Is Seidl's plan optimal for five electrons with a softened Coulomb repulsion?

On a continuous line, the unit cells from x = 0 to 13 have constant densities ρ = A 0.15, B 0.15, C 0.2, D 0.25, E 0.25, F 0.3, G 0.35, H 0.4, J 0.45, K 0.5, L 0.6, M 0.65, P 0.75. Pairs at distance d repel with w = 1/√(d² + 20.25). V is the least mean repulsion of any plan, a joint distribution of the 5 positions with density ρ.

Bounds on V are rounded outwards (lower ones down, upper ones up), and percentages come from the printed numbers. Numbers after “at least” are rounded down, and those after “within” up, as is the constant κ.

With ∫xρ = 41.45 and ∫x²ρ ≈ 403.467, the mean d² of a pair is at most (1/2)(403.467 − 1718.103/5) ≈ 29.92, which would need a fixed centre of mass. As w is falling and convex in d², V ≥ 1.411.

The running totals of ρ are 0.15, 0.3, 0.5, 0.75, 1, 1.3, 1.65, 2.05, 2.5, 3, 3.6, 4.25, 5. Seidl's plan puts particles where they reach t, t + 1, t + 2, t + 3 and t + 4, for t uniform in (0, 1), moving linearly through
t | positions | repulsion, at the unrounded positions
0 | 0, 5, 7.88, 10, 11.62 | 1.472
0.05 | 0.33, 5.17, 8, 10.08, 11.69 | 1.486
0.15 | 1, 5.5, 8.22, 10.25, 11.85 | 1.514
0.25 | 1.67, 5.83, 8.44, 10.42, 12 | 1.543
0.3 | 2, 6, 8.56, 10.5, 12.07 | 1.558
0.5 | 3, 6.57, 9, 10.83, 12.33 | 1.603
0.6 | 3.4, 6.86, 9.2, 11, 12.47 | 1.622
0.65 | 3.6, 7, 9.3, 11.08, 12.53 | 1.631
0.75 | 4, 7.25, 9.5, 11.23, 12.67 | 1.649
1 | 5, 7.88, 10, 11.62, 13 | 1.695
Integrating over t gives V ≤ 1.59483. The plan would be optimal if w were convex in d, but w is concave below d ≈ 3.18. The tangent at d = 5.73 stays under w down to 0, and using it on that stretch makes w convex and gives V ≥ 1.55127. The two differ because neighbours come within 1.39.

A plan on cell centres becomes a continuous one, with the same distances, when all particles slide together across their cells. This one gives V ≤ 1.5931:
probability | cells | d | repulsion, rounded
0.05 | AFJMM | 5, 8, 11, 11, 3, 6, 6, 3, 3, 0 | 1.46948
0.1 | AGJMM | 6, 8, 11, 11, 2, 5, 5, 3, 3, 0 | 1.50297
0.1 | BGKLP | 5, 8, 9, 11, 3, 4, 6, 1, 3, 2 | 1.53035
0.05 | BHHMM | 6, 6, 10, 10, 0, 4, 4, 4, 4, 0 | 1.55786
0.05 | CGKLP | 4, 7, 8, 10, 3, 4, 6, 1, 3, 2 | 1.57562
0.1 | CHJLP | 5, 6, 8, 10, 1, 3, 5, 2, 4, 2 | 1.60485
0.05 | CHJMM | 5, 6, 9, 9, 1, 4, 4, 3, 3, 0 | 1.62189
0.1 | DGKLP | 3, 6, 7, 9, 3, 4, 6, 1, 3, 2 | 1.62701
0.15 | DHJMP | 4, 5, 8, 9, 1, 4, 5, 3, 4, 1 | 1.62268
0.25 | EFKLP | 1, 5, 6, 8, 4, 5, 7, 1, 3, 2 | 1.64769

For a lower bound, take any plan and round each coordinate up or down at random, independently and without bias, to a mesh of spacing h. That adds a variance of h²/6 on average, so if w″ ≤ κ the repulsion rises by at most κh²/6 for each pair, or 5κh²/3 in all. Here w″ peaks at d² = 30.375, and κ = 0.00223 suffices. Whatever the plan, each cell's weight goes equally to its ends, giving node occupations m. So for any potential u on the nodes, the rounded plan costs at least the mesh bound, Σmu + min(repulsion − Σu), minimized over all their configurations. For h = 1, with an optimal u rounded:
x = 0, 1, 2, 3, 4, 5, 6, 7, 8, 9, 10, 11, 12, 13: m = 0.075, 0.15, 0.175, 0.225, 0.25, 0.275, 0.325, 0.375, 0.425, 0.475, 0.55, 0.625, 0.7, 0.375; u = 0, 0.0382, 0.0821, 0.1314, 0.1854, 0.2327, 0.2668, 0.2994, 0.3245, 0.3336, 0.3272, 0.3025, 0.2609, 0.2043
Rounded down, Σmu is 1.28362 and the minimum is 0.30258, with particles at 4, 6, 10, 10 and 13.

Finer meshes, with upper bounds from sliding plans across cells of side h (the best of which stands for V in gap/V), give
h | nodes | mesh bound | 5κh²/3, rounded up | V ≥ | V ≤ | gap/V | time
1 | 14 | 1.5862 | 0.0038 | 1.5824 | 1.5931 | 0.67% | 0.04 s
1/2 | 27 | 1.58897 | 0.00093 | 1.58804 | 1.59069 | 0.17% | 0.2 s
1/4 | 53 | 1.58967 | 0.00024 | 1.58943 | 1.59010 | 0.042% | 4 s

In the finest mesh plan, particles can coincide, and the centre of mass has variance 0.15, against 0.55 in Seidl's. A particle's mean distance to its nearest neighbour, by its cell, is (uncertified)
cell | A | B | C | D | E | F | G | H | J | K | L | M | P
Seidl's plan | 4.75 | 4.25 | 3.79 | 3.42 | 3.06 | 2.72 | 2.44 | 2.20 | 1.96 | 1.73 | 1.56 | 1.49 | 1.47
mesh plan | 5.38 | 4.85 | 4.97 | 3.66 | 1.15 | 1.57 | 2.59 | 0.81 | 1.49 | 0.93 | 0.95 | 0.60 | 1.82

The best of these bounds are 1.58943 ≤ V ≤ 1.59010, so Seidl's plan is too high by at least 0.29%. Changing the range in w = 1/√(d² + s), and taking the better of the mesh h = 1/4 and the bounds from Seidl's plan:
s | V ≥ | V ≤ | Seidl's plan | which is
2.25 | 2.5385 | 2.5441 | 2.5441 | within 0.23%, but not proved optimal
6.25 | 2.147543 | 2.149899 | 2.150006 | too high by at least 0.0049%
49 | 1.18078 | 1.18106 | 1.18550 | too high by at least 0.37%
182.25 | 0.69163 | 0.69170 | 0.69324 | too high by at least 0.22%